Exact dimer ground states of the spin-(½, ½, 1) diamond chain

Each cell n ∈ ℤ has spins aₙ, bₙ and cₙ of lengths ½, ½ and 1 (ħ = 1), in that order. With Tₙ = aₙ + bₙ,

H = D + λV, D = Σₙ 0.5 Tₙ², V = Σₙ [cₙ·Tₙ₊₁ + cₙ·Tₙ].

Singlets on these dimers have energy 0. Bracket the range −λ₋ ≤ λ ≤ λ₊ in which no state is lower.

If C is a spin, or a sum of spins, outside a dimer of total spin T, and has length at most ℓ, then −r T²/2 ≤ C·T ≤ ℓ T²/2, with r = 1 for ℓ = ½ and ℓ + 1 otherwise, the triplet being the worst case. H ≥ 0 as long as each dimer's term in D pays for its terms in λV.

For λ > 0, the terms of V, grouped by dimer, obey (cₙ₋₁ + cₙ)·Tₙ ≥ −3 Tₙ²/2, so λ₊ ≥ 1/3.

Any state with ⟨λV⟩ < 0 wins once |λ| > ⟨D⟩/|⟨V⟩|. Trial states that gained little or nothing are left out. As a product state that repeats every two cells, couple a₁ with b₁ to a singlet, so that ⟨a₁·b₁⟩ = −3/4; couple c₁ with a₂ to total spin ½, pointing up, so that ⟨c₁·a₂⟩ = −1, ⟨cᶻ₁⟩ = 2/3 and ⟨aᶻ₂⟩ = −1/6; likewise c₂ with b₂, pointing up. Per cell this has ⟨D⟩ = 7/18 and ⟨V⟩ = −10/9, so λ₊ ≤ 7/20 ≈ 0.3500. The best state of a finite run, with singlets and unpolarized lone spins elsewhere, gives λ₊ ≤ 1/3 on c₁…c₂ (total spin 1). So λ₊ = 1/3 exactly. The upper bound comes from the finite run c₁…c₂, by a separate certificate that is not printed.

For λ < 0, the terms of −V, grouped by dimer, obey −(cₙ₋₁ + cₙ)·Tₙ ≥ −2 Tₙ²/2, so λ₋ ≥ 1/2.

As a product state that repeats every cell, point a₁, b₁, c₁ up. Per cell this has ⟨D⟩ = 1 and ⟨V⟩ = 2, so λ₋ ≤ 1/2. So λ₋ = 1/2 exactly.